An electron in a hexagonal nanocrystal with 20 facets

In nm, the crystal is cut out by z ≥ −7, x ≤ 4, z ≤ 5, x + z ≤ 8 and 2x − z ≤ 12, with their images under rotations by 60° about z. Bound the lowest eigenvalue λ of the continuum −∇² with hard walls, and the confinement energy 38.1λ/m meV for an effective mass of m = 0.25 electron masses.

Bounds are rounded outwards (lower ones down, upper ones up). Gaps, percentages and energies in meV come from the printed bounds.

facet | copies | corners | area | distance from (0, 0, −1/2) | copies×area/distance
z = −7 | 1 | (−5/2, −5√3/6, −7), (0, −5√3/3, −7), (5/2, −5√3/6, −7), (5/2, 5√3/6, −7), (0, 5√3/3, −7), (−5/2, 5√3/6, −7) | 25√3/2 | 13/2 | 25√3/13
x = 4 | 6 | (4, −4√3/3, −4), (4, 4√3/3, −4), (4, 4√3/3, 4), (4, −4√3/3, 4) | 64√3/3 | 4 | 32√3
z = 5 | 1 | (−3, −√3, 5), (0, −2√3, 5), (3, −√3, 5), (3, √3, 5), (0, 2√3, 5), (−3, √3, 5) | 18√3 | 11/2 | 36√3/11
x + z = 8 | 6 | (4, −4√3/3, 4), (4, 4√3/3, 4), (3, √3, 5), (3, −√3, 5) | 7√6/3 | 17√2/4 | 56√3/17
2x − z = 12 | 6 | (5/2, −5√3/6, −7), (5/2, 5√3/6, −7), (4, 4√3/3, −4), (4, −4√3/3, −4) | 13√15/4 | 23√5/10 | 195√3/23

The volume is 325√3/12 + 512√3/3 + 33√3 + 119√3/3 + 299√3/4 = 2071√3/6, and a ball of that volume has a lower level (Faber–Krahn), so λ ≥ 0.3613. A trial state that is constant on scaled copies of the surface gives λ ≤ π²Σ(area/distance)/(3×volume) ≈ π²×84.815/(3×597.85), at most 0.4668.

The section at height z has the area S = 72√3 + 12√3 z + √3 z²/2 for −7 ≤ z ≤ −4, 32√3 for −4 ≤ z ≤ 4 and 128√3 − 32√3 z + 2√3 z² for 4 ≤ z ≤ 5. By Faber–Krahn in the plane it costs at least V = (2.4048255…)²π/S, so the lowest level of −f″ + Vf is a lower bound. With each slab's least V, integrate −f″ + Vf = 0.399f downwards from f(5) = 0:

down to z | largest S | V ≥ | −f′/f
4.5 | 42.44 | 0.428 | 2.00
4 | 55.43 | 0.327 | 0.980
3.5 | 55.43 | 0.327 | 0.632
3 | 55.43 | 0.327 | 0.452
2.5 | 55.43 | 0.327 | 0.339
2 | 55.43 | 0.327 | 0.259
1.5 | 55.43 | 0.327 | 0.197
1 | 55.43 | 0.327 | 0.146
0.5 | 55.43 | 0.327 | 0.102
0 | 55.43 | 0.327 | 0.063
−0.5 | 55.43 | 0.327 | 0.026
−1 | 55.43 | 0.327 | −0.010
−1.5 | 55.43 | 0.327 | −0.047
−2 | 55.43 | 0.327 | −0.085
−2.5 | 55.43 | 0.327 | −0.127
−3 | 55.43 | 0.327 | −0.174
−3.5 | 55.43 | 0.327 | −0.230
−4 | 55.43 | 0.327 | −0.301
−4.5 | 55.43 | 0.327 | −0.398
−5 | 48.71 | 0.372 | −0.514
−5.5 | 42.44 | 0.428 | −0.671
−6 | 36.59 | 0.496 | −0.933
−6.5 | 31.18 | 0.582 | −1.56
−7 | 26.20 | 0.693 | −5.95

With no node, λ ≥ 0.399. Among states even under x → −x and y → −y, Liu's Crouzeix–Raviart bound (10063 faces) puts the first two levels above 0.379 and 0.563. Given the second, Lehmann–Goerisch turns each Ritz upper bound into a lower one, here with polynomials on 118 tetrahedra:

degree | functions | lower | upper | gap/upper | time
2 | 152 | 0.389 | 0.422 | 7.8% | 30 ms
3 | 517 | 0.4118 | 0.4129 | 0.27% | 70 ms
4 | 1232 | 0.41251 | 0.41270 | 0.046% | 0.2 s
6 | 4184 | 0.412635 | 0.412661 | 0.0063% | 0.9 s

With 0.412635 ≤ λ ≤ 0.412661, the energy is 62.8855 to 62.8896 meV, of which Faber–Krahn proves 88% and the slices 97%. The lowest level that is odd under x → −x lies in [0.9333, 0.9349], by the same method, so it is 79.34 to 79.60 meV higher.